The order of the low levels of BH₃⁶⁺ (75° rhombus, R = 1.25 bohr)

Two electrons move in the continuum around fixed nuclei: H(1), B, H(2) and H(3) go round a rhombus of side R, whose angle at H(1) is 75°, where R = 1.25. In atomic units Ĥ = h₁ + h₂ + 1/r₁₂, with h = −∇²/2 − 1/r_H(1) − 5/r_B − 1/r_H(2) − 1/r_H(3). Energies omit the nuclear repulsion, 2·1/1.25 + 2·5/1.25 + 5/1.5219 + 1/1.9834 ≈ 13.390. The point group is C2v, with H(1) at (0, 0.99, −0.38), B at (0, 0, 0.38), H(2) at (0, −0.99, −0.38) and H(3) at (0, 0, −1.14). Levels are numbered 1¹A₁, 2¹A₁, … in each sector. How much of their order can be proved?

Bounds are rounded outwards (lower ones down, upper ones up). Gaps come from the printed numbers.

The states of h below −1.46 are counted by the eigenvalues above 1 of its Birman–Schwinger kernel. Expanding that in 2024 Sturmians, with a bound on the rest, shows that eigenvalue number 31 is at most 0.97, so there are only 30: 13×a₁ + 7×b₂ + 7×b₁ + 3×a₂. Gaussian orbitals |i⟩ approximate those, and 4×a₁ + 2×b₂ + b₁ more allow for correlation. Bounds on their residuals prove h ≥ Σ eᵢ|i⟩⟨i| − 1.46(1 − P), where P projects on all 37. These are the main ones used below, with their radius about the centre of charge, their mean inverse distance from each kind of centre (which shows where they sit) and their e:

orbital | √⟨r²⟩ | ⟨1/r_H(1)⟩ | ⟨1/r_B⟩ | ⟨1/r_H(3)⟩ | e
1a₁ | 0.508 | 0.80 | 5.00 | 0.66 | −14.769
2a₁ | 0.963 | 1.03 | 1.23 | 1.13 | −6.121
1b₂ | 1.04 | 1.03 | 1.23 | 0.69 | −5.605
1b₁ | 1.04 | 0.73 | 1.32 | 0.65 | −5.165
3a₁ | 1.3 | 0.63 | 1.33 | 0.50 | −4.803
4a₁ | 1.5 | 0.75 | 0.84 | 1.37 | −3.790
2b₂ | 1.5 | 0.90 | 0.88 | 0.72 | −3.610
5a₁ | 1.6 | 0.85 | 0.81 | 0.63 | −3.304
2b₁ | 1.6 | 0.64 | 0.74 | 0.74 | −3.186
1a₂ | 1.7 | 0.66 | 0.70 | 0.55 | −3.058

Without repulsion a configuration has its bare energy, the sum of its e. A state with an electron outside P is only known to lie above −14.769 − 1.46 = −16.229, a ceiling on every bound from these orbitals. Bazley's projection restores part of the repulsion: by Cauchy–Schwarz, 1/r₁₂ is at least the operator that is (Q r₁₂ Q)⁻¹ on a set Q of configurations and 0 elsewhere, so that replacement lowers every level. Here Q holds all 1369 products, and the true Ĥ in the same space gives upper bounds (24 s). Each gap is relative to the level's distance below the one-electron ion at −14.763.

level | leading configuration (uncertified) | its bare energy | lower | upper | gap
1¹A₁ | (1a₁)² 98% | −14.769 − 14.769 = −29.538 | −26.854 | −26.545 | 2.6%
1³A₁ | 1a₁ 2a₁ 98% | −14.769 − 6.121 = −20.890 | −19.922 | −19.898 | 0.47%
2¹A₁ | 1a₁ 2a₁ 96% | −14.769 − 6.121 = −20.890 | −19.817 | −19.754 | 1.3%
1³B₂ | 1a₁ 1b₂ 97% | −14.769 − 5.605 = −20.374 | −19.334 | −19.304 | 0.66%
1¹B₂ | 1a₁ 1b₂ 96% | −14.769 − 5.605 = −20.374 | −19.259 | −19.204 | 1.2%
1³B₁ | 1a₁ 1b₁ 97% | −14.769 − 5.165 = −19.934 | −18.842 | −18.805 | 0.92%
1¹B₁ | 1a₁ 1b₁ 95% | −14.769 − 5.165 = −19.934 | −18.752 | −18.680 | 1.8%
2³A₁ | 1a₁ 3a₁ 96% | −14.769 − 4.803 = −19.572 | −18.566 | −18.537 | 0.77%
3¹A₁ | 1a₁ 3a₁ 93% | −14.769 − 4.803 = −19.572 | −18.454 | −18.380 | 2.0%
3³A₁ | 1a₁ 4a₁ 95% | −14.769 − 3.790 = −18.559 | −17.823 | −17.787 | 1.2%
4¹A₁ | 1a₁ 4a₁ 90% | −14.769 − 3.790 = −18.559 | −17.783 | −17.727 | 1.9%
2³B₂ | 1a₁ 2b₂ 95% | −14.769 − 3.610 = −18.379 | −17.603 | −17.565 | 1.4%
2¹B₂ | 1a₁ 2b₂ 92% | −14.769 − 3.610 = −18.379 | −17.569 | −17.512 | 2.1%
4³A₁ | 1a₁ 5a₁ 96% | −14.769 − 3.304 = −18.073 | −17.385 | −17.351 | 1.3%
5¹A₁ | 1a₁ 5a₁ 92% | −14.769 − 3.304 = −18.073 | −17.354 | −17.298 | 2.2%
2³B₁ | 1a₁ 2b₁ 95% | −14.769 − 3.186 = −17.955 | −17.297 | −17.251 | 1.8%
2¹B₁ | 1a₁ 2b₁ 93% | −14.769 − 3.186 = −17.955 | −17.280 | −17.222 | 2.4%
1³A₂ | 1a₁ 1a₂ 97% | −14.769 − 3.058 = −17.827 | −17.196 | −17.149 | 2.0%
1¹A₂ | 1a₁ 1a₂ 97% | −14.769 − 3.058 = −17.827 | −17.195 | −17.146 | 2.1%

The same calculation puts every other level at −17.132 or above, so exactly 10·1 + 9·3 = 37 states lie lower, counting each level's spin and spatial degeneracy. The proved order is 1¹A₁ < 1³A₁ < 2¹A₁ < 1³B₂ < 1¹B₂ < 1³B₁ < 1¹B₁ < 2³A₁ < 3¹A₁ < 3³A₁ < 4¹A₁ < {2³B₂, 2¹B₂} < {4³A₁, 5¹A₁} < {2³B₁, 2¹B₁} < {1³A₂, 1¹A₂}, with overlapping enclosures in braces.

Separate Temple–Lehmann bounds with correlated Gaussians narrow 1¹A₁ to [−26.5606705, −26.5606474], 1³A₁ to [−19.900974, −19.900650], 2¹A₁ to [−19.76268, −19.76181] and 1³B₂ to [−19.307310, −19.307076].

Where one configuration makes up at least half of both a triplet and a singlet of the same symmetry, the best of these enclosures test Hund's rule. The means are those of the pure configuration in each spin:

configuration | levels | ⟨r₁₂⟩ | ⟨1/r₁₂⟩ | singlet − triplet | lower level
1a₁ 2a₁ | 1³A₁, 2¹A₁ | 1.14, 1.10 | 1.03, 1.22 | [0.137970, 0.139164] | triplet
1a₁ 1b₂ | 1³B₂, 1¹B₂ | 1.07, 1.02 | 1.12, 1.27 | [0.048076, 0.103310] | triplet
1a₁ 1b₁ | 1³B₁, 1¹B₁ | 1.02, 0.958 | 1.18, 1.37 | [0.053, 0.162] | triplet
1a₁ 3a₁ | 2³A₁, 3¹A₁ | 1.11, 1.07 | 1.08, 1.29 | [0.083, 0.186] | triplet
1a₁ 4a₁ | 3³A₁, 4¹A₁ | 1.60, 1.59 | 0.775, 0.849 | [0.004, 0.096] | triplet
1a₁ 2b₂ | 2³B₂, 2¹B₂ | 1.49, 1.48 | 0.828, 0.896 | [−0.004, 0.091] | undecided
1a₁ 5a₁ | 4³A₁, 5¹A₁ | 1.62, 1.61 | 0.742, 0.793 | [−0.003, 0.087] | undecided
1a₁ 2b₁ | 2³B₁, 2¹B₁ | 1.68, 1.67 | 0.718, 0.752 | [−0.029, 0.075] | undecided
1a₁ 1a₂ | 1³A₂, 1¹A₂ | 1.65, 1.65 | 0.699, 0.705 | [−0.046, 0.050] | undecided